A particle in a floor plan of eight rectangles

· A · · ·
· B C · ·
D E F G H

The columns are 1, 1, 1, 2 and 2 wide, and the rows, from the top, 1, 3 and 2 high. Bound the lowest eigenvalue λ of the continuum −∇² in the lettered region, with ψ = 0 on its walls. Then bound the probabilities of some well-occupied rectangles.

Bounds, including those on probabilities, are rounded outwards (lower ones down, upper ones up). Gaps and the probabilities' ranges come from the printed bounds.

Enlarging the region lowers λ, so the enclosing 7×6 box gives λ ≥ π²(1/49 + 1/36) ≥ 0.4755. Rounding it into a disc of the same area 21 also lowers it (Faber–Krahn), so λ ≥ 2.4048²π/21 ≥ 0.8651. Along a wall-to-wall chord of length ℓ, the kinetic energy is at least π²/ℓ² per unit probability. Summed over the axis-parallel chords through a point, 1/ℓ² is 1/49 + 1/36 = 85/1764 in E; 1/49 + 1/25 = 74/1225 in F; 1/49 + 1/4 = 53/196 in D, G and H; 1/36 + 1/4 = 5/18 in B; 1/25 + 1/4 = 29/100 in C; 1/36 + 1 = 37/36 in A. So λ ≥ 85π²/1764 ≥ 0.4755.

The inscribed 7×2 rectangle DEFGH gives λ ≤ 53π²/196 ≤ 2.669. A better trial state mixes the normalized ground states of two rectangles, each extended by zero: u₁ on DEFGH (7×2, level 2.669) and u₂ on BCEF (2×5, level 2.863). Where they overlap, (∫uᵢuⱼ, ∫∇uᵢ·∇uⱼ) is (0.237, 0.142) for u₁u₂. These are rounded to the safe side, and ψ = 5u₁ + 4u₂ has ∫ψ² ≥ 50.48 and ∫|∇ψ|² ≤ 118.213, so λ ≤ 2.342.

Hersch's method gives each shared edge its own number p, and adds p∫ψ² over that edge to the energy on one side and −p∫ψ² on the other, which changes nothing in total. Each rectangle then separates into intervals with these Robin coefficients at their ends (∞ at walls), and λ is at least the lowest rectangle's level. The table gives each interval's two coefficients and its ground state, with rounded constants and coordinates measured within the rectangle, and adds up the exact levels, each rounded down.

rectangle | x ends: ground state | y ends: ground state | level ≥
A | (∞, ∞): sin(πx) | (−2.84, ∞): sinh(2.82(1−y)) | 9.869 − 7.952 = 1.917
B | (∞, −0.02): sin(1.56x) | (−0.73, 2.84): sinh(0.718(3−y) + 0.26) | 2.427 − 0.517 = 1.910
C | (0.02, ∞): sin(1.58(1−x)) | (−0.79, ∞): sinh(0.775(3−y)) | 2.507 − 0.601 = 1.906
D | (∞, −1.18): sinh(0.748x) | (∞, ∞): sin(πy/2) | −0.560 + 2.467 = 1.907
E | (1.18, −0.08): cos(0.852x − 0.95) | (∞, 0.73): sin(1.08y) | 0.725 + 1.171 = 1.896
F | (0.08, 0.76): cos(0.834x − 0.096) | (∞, 0.79): sin(1.10y) | 0.696 + 1.204 = 1.900
G | (−0.76, 0.83): sinh(0.757(2−x) + 1.5) | (∞, ∞): sin(πy/2) | −0.573 + 2.467 = 1.894
H | (−0.83, ∞): sinh(0.752(2−x)) | (∞, ∞): sin(πy/2) | −0.566 + 2.467 = 1.901

Hence λ ≥ 1.894, set by G. Subdividing tightens this. Each row below uses the optimal p on its grid for the lower bound, and Rayleigh–Ritz with piecewise biquadratic functions for the upper one. Graded parts grow as 1:3:5:… from both ends.

parts per side | numbers p | functions | lower | upper | gap/upper | time
1 | 8 | 17 | 1.900 | 2.118 | 10% | 7 ms
2 equal | 48 | 97 | 1.950 | 2.079 | 6.2% | 10 ms
4 equal | 224 | 449 | 1.999 | 2.064 | 3.1% | 30 ms
8 equal | 960 | 1921 | 2.029 | 2.059 | 1.5% | 0.1 s
8 graded | 960 | 1921 | 2.042 | 2.056 | 0.68% | 0.1 s
16 graded | 3968 | 7937 | 2.0513 | 2.0551 | 0.18% | 0.5 s

The certificate's 1.894 closes 86% of the gap between Faber–Krahn's 0.8651 and the upper bound 2.0551.

Add a potential ±v where the ground state has probability P. As a trial state it gives λ(±v) ≤ λ ± vP, so with λ ≤ 2.0551, Hersch's lower bounds on λ(+v) and λ(−v) confine P.

place | v | λ(+v) ≥ | λ(−v) ≥ | proved range of P | best trial state
F | 0.5 | 2.2081 | 1.8666 | 30.6% to 37.7% | 34.2%
E | 0.5 | 2.1811 | 1.8882 | 25.2% to 33.4% | 29.2%
G | 0.2 | 2.0727 | 2.0191 | 8.8% to 18.0% | 13.3%
C | 0.5 | 2.0915 | 1.9934 | 7.2% to 12.4% | 9.6%